Casimir bounds for Fe₁₂ as a pair of 6-rings joined by one bond

All 12 sites are Fe³⁺ (s = 5/2). H = Σ J Sᵢ·Sⱼ over 13 bonds (model values, cm⁻¹):
J = 50 on 1–2, 1–6, 3–4, 4–5, 7–8, 7–12, 9–10, 10–11
J = 30 on 1–7
J = 10 on 2–3, 5–6, 8–9, 11–12
Bound E₀, the lowest of its 2.2×10⁹ energies, by splitting H into solvable pieces.

Bounds are rounded outwards (lower ones down, upper ones up). Gaps, the slack and its shares come from the printed numbers.

If H is a sum of pieces, E₀ is at least the sum of their lowest eigenvalues. S(A) sums the spins on the sites A, so S(A)² = Σ s(s+1) + 2Σ Sᵢ·Sⱼ. Two such spins of sizes a and b, coupled to c (written a ⊗ b → c), have S(A)·S(B) = [c(c+1) − a(a+1) − b(b+1)]/2. Images are under the 8 symmetries generated by (8 12)(9 11), (2 6)(3 5) and (1 7)(2 8)(3 9)(4 10)(5 11)(6 12).

Minimizing each bond, E₀ ≥ −8×50×(5/2)×(5/2 + 1) − 30×(5/2)×(5/2 + 1) − 4×10×(5/2)×(5/2 + 1) = −4112.5. That would need S₁·S(2,6,7) = −3×8.75 = −26.25, below its minimum −21.25.

A star is a site with some of its neighbours. A linear program shares the couplings among stars:
  15 S₁·S(2,6,7) ≥ −15×(5/2)×(15/2 + 1) = −318.75; likewise S₇·S(1,8,12)
  25 S₁·S(2,6) ≥ −25×(5/2)×(5 + 1) = −375; likewise S₇·S(8,12)
  10 S₂·S(1,3) ≥ −10×(5/2)×(5 + 1) = −150; likewise S₆·S(1,5), S₈·S(7,9) and S₁₂·S(7,11)
  50 S₄·S(3,5) ≥ −50×(5/2)×(5 + 1) = −750; likewise S₁₀·S(9,11)
Pairs in several pieces get their full J: 25 + 15 + 10 = 50 on 1–2; 2×15 = 30 on 1–7 (and pairs equivalent by symmetry). So E₀ ≥ −2×318.75 − 2×375 − 4×150 − 2×750 = −3487.5.

Any state's mean energy bounds E₀ from above. A collinear state with 2, 4, 6, 7, 9, 11 down satisfies every bond and gives −8×312.5 − 187.5 − 4×62.5 = −2937.5. In a coupled state Sᵢ acts as gᵢS(A) (projection theorem), with g = 1 at first. Joining A to B adds the energy K times the product S(A)·S(B), where K = Σ J gᵢgⱼ over the bonds between them:
  Align S(2,6) to 5: g = 1/2.
  Align S(3,5) to 5: g = 1/2.
  Align S(8,12) to 5: g = 1/2.
  Align S(9,11) to 5: g = 1/2.
  S₁ with S(2,6), 5/2 ⊗ 5 → 5/2: product (8.75 − 8.75 − 30)/2 = −15, K = 2×50×(1/2) = 50, energy −750; g scales by (8.75 − 15)/8.75 = −5/7 and 12/7.
  S(3,5) with S₄, 5 ⊗ 5/2 → 5/2: product (8.75 − 30 − 8.75)/2 = −15, K = 2×50×(1/2) = 50, energy −750; g scales by (30 − 15)/8.75 = 12/7 and −5/7.
  S(9,11) with S₁₀, 5 ⊗ 5/2 → 5/2: product (8.75 − 30 − 8.75)/2 = −15, K = 2×50×(1/2) = 50, energy −750; g scales by (30 − 15)/8.75 = 12/7 and −5/7.
  S(1,2,6) with S(9,10,11), 5/2 ⊗ 5/2 → 5: product (30 − 8.75 − 8.75)/2 = 6.25, K = 0, energy 0; g scales by 1/2 and 1/2.
  S(1,2,6,9,10,11) with S(3,4,5), 5 ⊗ 5/2 → 5/2: product (8.75 − 30 − 8.75)/2 = −15, K = 2×10×(3/7)×(6/7) = 360/49, energy −5400/49; g scales by (30 − 15)/8.75 = 12/7 and −5/7.
  S(1…6,9,10,11) with S₇, 5/2 ⊗ 5/2 → 5: product (30 − 8.75 − 8.75)/2 = 6.25, K = 30×(−30/49) = −900/49, energy −5625/49; g scales by 1/2 and 1/2.
  S(1…7,9,10,11) with S(8,12), 5 ⊗ 5 → 0: product (0 − 30 − 30)/2 = −30, K = 2×50×(1/2)×(1/2) + 2×10×(18/49)×(1/2) = 1405/49, energy −42150/49.
So E₀ ≤ −3×750 − 5400/49 − 5625/49 − 42150/49 < −3335.2, with S = 0.

method | certified E₀ | relative gap to −3394.9
13 bonds | ≥ −4112.5 | 21%
+ 18 stars | ≥ −3487.5 | 2.7%
+ mixtures of S(A)², S(B)², S(A)·S(B) on pairs, ≤ 6 connected sites, stars or bicliques (0.1 s) | ≥ −3487.5 | 2.7%
SDP, ⟨O†O⟩ ≥ 0 for O linear in the spins (19 moments, <0.1 s) | ≥ −4112.6 | 21%
SDP, O quadratic (441 moments, 0.4 s) | ≥ −3398.5 | 0.11%
collinear | ≤ −2937.5 | 13%
coupled | ≤ −3335.2 | 1.8%
matrix-product state (79 multiplets kept, S = 0, 2 s) | ≤ −3394.9 | 0

Uncertified ⟨Sᵢ·Sⱼ⟩, averaged over images, in the matrix-product state (coupled state in brackets): −7.32 (−7.50) on 1–2, −5.79 (−3.83) on 1–7, −6.50 (−5.51) on 2–3, −7.48 (−7.50) on 3–4. The last split's slack, −3394.9 + 3487.5 = 92.6, divides among its pieces by how far their means in that state (from unrounded correlations) exceed their minima:
piece | mean | minimum | share with images
10 S₂·S(1,3) | −138.3 | −150 | 51%
15 S₁·S(2,6,7) | −306.6 | −318.75 | 26%
25 S₁·S(2,6) | −366.2 | −375 | 19%
50 S₄·S(3,5) | −748.1 | −750 | 4%